Weighted clusters for a Kitaev–Γ-type model on the honeycomb lattice, K = (−1, −1), Γ = 0.5

Spins 1/2 with Pauli matrices σ = (X, Y, Z) sit on the infinite honeycomb lattice. Its 2D cell has four sites (A1 to A4), and A2(1,0) is A2 shifted by (1,0) cells. Each cell's six bonds form two symmetry classes:
class 1, K₁ = −1: x-bonds A1–A2(1,0), A3–A4(−1,0); y-bonds A1–A2, A3–A4 (making chains)
class 2, K₂ = −1: z-bonds A1–A4(0,−1), A2–A3 (making dimers)
H = Σ K σᵞᵢσᵞⱼ + Γ Σ (σᵅᵢσᵝⱼ + σᵝᵢσᵅⱼ) counts each bond once, with Γ = 0.5. Here γ is the bond's own axis, and α and β are the other two. Bound the ground-state energy per site, e.

Bounds are rounded outwards (lower ones down, upper ones up). Gaps and percentages come from the printed numbers.

Let k₁, k₂ be the means of ⟨σᵞσᵞ⟩ over each class and g₁, g₂ those of ⟨σᵅσᵝ + σᵝσᵅ⟩ over each class. Then e = −k₁ − 0.5 k₂ + 0.5 g₁ + 0.25 g₂. A symmetry that permutes the bonds' axes permutes X, Y and Z with them, by a rotation that includes time reversal if the permutation is odd. One bond is diagonal in Bell states, with levels 1, 1, −2, 0. Term by term, e ≥ −(3/2) × 2 = −3.0000.

Any state bounds e from above. These repeat a unit along the given cell vectors, perhaps with commuting or disjoint gates on top, so that interval arithmetic can evaluate them on the infinite lattice.
optimized unit | repeated by | e ≤
twelve unentangled spins | (3,0) (0,1) | −0.9392
twelve spins with 18 commuting gates exp(−iθSᶻSᶻ), one a bond, in local axes | (3,0) (0,1) | −1.3015
one 16-site cluster | (4,0) (0,1) | −1.2881
one 12-site cluster joined by three 4-site gates | (3,0) (0,1) | −1.3721

For Anderson's cluster bound, spread one cell's total couplings, −4 for k₁, −2 for k₂, 2 for g₁ and 1 for g₂, over the matching terms in a cluster, to make an operator W. Averaged over its symmetry copies, ⟨W⟩ = 4e in the ground state, so e ≥ λ/4 for its lowest eigenvalue λ. The weights can be tuned, and other terms added with weights that cancel over equivalent places, since neither changes that average. These are five of 32 clusters tried with tuned weights, each the best trade-off of bound and simplicity in its size range, except IV, picked as a weaker contrast:
I, A1 with its three neighbours: A1, A4(0,−1), A2, A2(1,0)
II, A1 with two of its three neighbours and four further sites: A1, A2, A2(1,0), A3, A3(1,0), A1(1,0), A1(−1,0)
III, A1 with its three neighbours and four further sites: A1, A4(0,−1), A2, A2(1,0), A3, A3(1,0), A1(1,0), A1(−1,0)
IV, a hexagon with two of its six neighbours: A1, A2, A3, A4, A3(1,0), A2(1,0), A1(0,1), A4(0,−1)
V, A1 with its three neighbours and six further sites: A1, A4(0,−1), A2, A2(1,0), A3(0,−1), A3(1,−1), A3, A3(1,0), A1(1,0), A1(−1,0)

The table has certified lower bounds on e, with the number of free weights in brackets. The gap is from a row's best bound to the best trial state's energy, relative to that energy's magnitude, 1.3721.
cluster | sites | bonds by class | equal weights | tuned weights | added pair terms | added four-site terms | gap | seconds
I | 4 | 2+1 | −1.6727 | none free | −1.6727 (4) | none free | 22% | <0.1
II | 7 | 4+2 | −1.6428 | −1.6327 (2) | −1.5340 (48) | not run | 12% | 1
III | 8 | 4+3 | −1.6730 | −1.6022 (4) | −1.5224 (75) | not run | 11% | 6
IV | 8 | 4+4 | −1.6497 | −1.6405 (2) | −1.5472 (23) | not run | 13% | 1
V | 10 | 6+3 | −1.6214 | −1.5560 (6) | not run | not run | 13% | 4
On III, tuned weights close 24% of the gap from −1.6730 and added pair terms 27%. The 7 sites of II beat the 8 of IV by 0.0132.

Number the sites of V from 1 to 10. Each row's terms share its weight evenly.
for | terms | equal weight | mean in a ground state of that W | tuned weight
k₁ | 1–3, 1–4 | −4/3 | 0.432 | −2.4
k₁ | 2–5, 2–6 | −4/3 | 0.629 | −0.8
k₁ | 3–10, 4–9 | −4/3 | 0.596 | −0.8
k₂ | 1–2 | −2/3 | 0.395 | −1.2
k₂ | 3–7, 4–8 | −4/3 | 0.627 | −0.8
g₁ | 1–3, 1–4 | 2/3 | −0.774 | 1.2
g₁ | 2–5, 2–6 | 2/3 | −1.165 | 0.4
g₁ | 3–10, 4–9 | 2/3 | −1.233 | 0.4
g₂ | 1–2 | 1/3 | −0.854 | 0.6
g₂ | 3–7, 4–8 | 2/3 | −1.166 | 0.4
Equal weights let g₁ be −1.233 on 3–10 but −0.774 on the equivalent 1–3. Tuning gives these two terms the weights 0.20 and 0.60, and both means become −1.012 in a mixture of the tuned W's lowest states. With these rounded weights, interval Cholesky factorization proves W ≥ −6.2246, so e ≥ −1.5562. The table's −1.5560 comes from a separate certificate, with the weights tuned to seven decimals.

The best lower bound is the table's entry for III with added pair terms, whose certificate isn't printed. So −1.5224 ≤ e ≤ −1.3721, which is 0.4329 to 0.5832 below the unentangled state's −0.9392. Diagonalizing 16 sites with periods (3,−1) (1,1) gives an uncertified −1.3965.
uncertified mean | optimum of cluster III | best trial state | difference × coefficient in e
k₁ | 0.4892 | 0.4859 | 0.0033
k₂ | 0.6058 | 0.4472 | 0.0793
g₁ | −0.8336 | −0.9807 | −0.0736
g₂ | −1.2539 | −0.6892 | 0.1412
The last column adds up to 0.1502, which differs from cluster III's gap of 0.1503 owing to rounding.

Retuning cluster III, without added terms, at other values of Γ gives these bounds, beside its uncertified means:
Γ | e ≥ | k₁ | k₂ | g₁ | g₂
−0.1 | −0.9926 | 0.55 | 0.59 | 0.89 | 1.14
0.1 | −0.9926 | 0.55 | 0.59 | −0.89 | −1.14
0.3 | −1.2924 | 0.55 | 0.57 | −0.97 | −1.11
0.7 | −1.9168 | 0.53 | 0.56 | −1.03 | −1.11
0.9 | −2.2341 | 0.52 | 0.56 | −1.04 | −1.11
1.3 | −2.8736 | 0.51 | 0.55 | −1.05 | −1.11
Used as a trial state at another Γ, the original ground state has energy e + (g₁ + 0.5 g₂)(Γ − 0.5), which can't be below that row's bound. Since e ≤ −1.3721, Γ = 1.3 gives g₁ + 0.5 g₂ ≥ (−2.8736 + 1.3721)/0.8 ≥ −1.877 and Γ = 0.1 gives g₁ + 0.5 g₂ ≤ (−0.9926 + 1.3721)/(−0.4) ≤ −0.948.